Twelve bosons on Haldane's sphere at 2l = 5 with V₀ repulsion

N = 12 bosons share the 6 orbitals of one Landau level on a sphere, a finite shell with l = 5/2. That is one flux quantum below the value 2l = (2/3) N − 2 of the Read–Rezayi ν = 3/2 state. With n_m the number of pairs of angular momentum 2l − m (m even), and Haldane's pseudopotentials V_m as coefficients,
H = n₀.
Bound the ground-state energy E.

After allowing for any numerical error, bounds are rounded outwards (lower ones down, upper ones up), and the certificate's constant down. Gaps come from the printed numbers.

The 3 numbers n_m ≥ 0 sum to 66. Spread evenly over the pair states they give 34.57, the mean energy of all 6,188 states. The occupations 400080 of the L_z orbitals give E ≤ 23.08. An unrestricted condensate (30 ms) gives E ≤ 24.89. The best vector in 252 occupation states (10 ms) gives E ≤ 19.92. Gaps to the best upper bound are given as shares of the 14.65 gained below that mean.

Minimizing ⟨H⟩ over mean n_m, under conditions that every state obeys, bounds E from below. The rank-k density multipole has the square G_k = 12 + 2 Σ R_k(m) n_m ≥ 0, where the 6j symbol in R_k(m) = 6(−1)^m{5/2 5/2 5−m; 5/2 5/2 k} makes it a polynomial in x = (5 − m)(6 − m)/17.5 − 1: R₁ = x, R₂ = (105 x² + 6 x − 35)/64.
With G₁ alone, the minimum 14.33 has n₀ = 43/3 and n₂ = 155/3, where R₁ ≈ 0.714, −0.314 and G₁ = 0. Dually, with rounded multipliers, every V_m ≥ 0.3055 + 0.9722 R₁, and Σ R_k n_m ≥ −6, so E ≥ 66·0.3055 − 6·0.9722 ≥ 14.32.
With G₁ and G₂ alone, the minimum 18.14 has n₀ = 127/7, n₂ = 41 and n₄ = 48/7, where R₂ ≈ 0.357, −0.414, 0.657 and G₁ = G₂ = 0. Dually, again with rounded multipliers, every V_m ≥ 0.3716 + 0.6944 R₁ + 0.3704 R₂, so E ≥ 66·0.3716 − 6·1.0648 ≥ 18.13.
Each row gives the bound, and the multipole that its minimum violates most, both from unrounded n_m.
conditions | E ≥ | gap | worst multipole | time
G_k, k ≤ 1 | 14.33 | 38% | G₂ = −21 | <1 ms
G_k, k ≤ 2 | 18.14 | 12% | all ≥ 0 | <1 ms

A rounded certificate for the full linear program subtracts
0.347 G₁ + 0.185 G₂
from H, leaving the constant −6.3840 and pair energies ≥ 0.3714. So E ≥ 66·0.3714 − 6.3840 ≥ 18.12. The best trial state's excess of 1.80 over that sits, by unrounded values, in G₂ (86%) and G₁ (13%), with the other 1% in smaller terms. The unrounded certificate, which isn't printed, proves the stronger 18.14.

In all, 18.14 ≤ E ≤ 19.92, with the lower bound from the unrounded certificate.

The mean n_m at each optimum, and the structure factor from all the unrounded n_m (uncertified):
m | x | spread evenly | linear program | best trial
0 | 0.71 | 34.57 | 18.14 | 19.91
2 | −0.31 | 22.00 | 41.00 | 36.64
4 | −0.89 | 9.43 | 6.86 | 9.45
G_k/12 for k = 1, …, 5, linear program: 0, 0, 3.57, 4.00, 2.64.
Best trial: 0.06, 0.69, 3.20, 3.62, 2.86.

With the same H and other fluxes:
2l | E ≥ | E ≤
3 | 31.79 | 31.81
4 | 23.14 | 23.15
5 | 18.14 | 19.92
6 | 14.02 | 15.31
The cusp E(4) + E(6) − 2E(5) lies between −2.68 and 2.18, which leaves its sign open.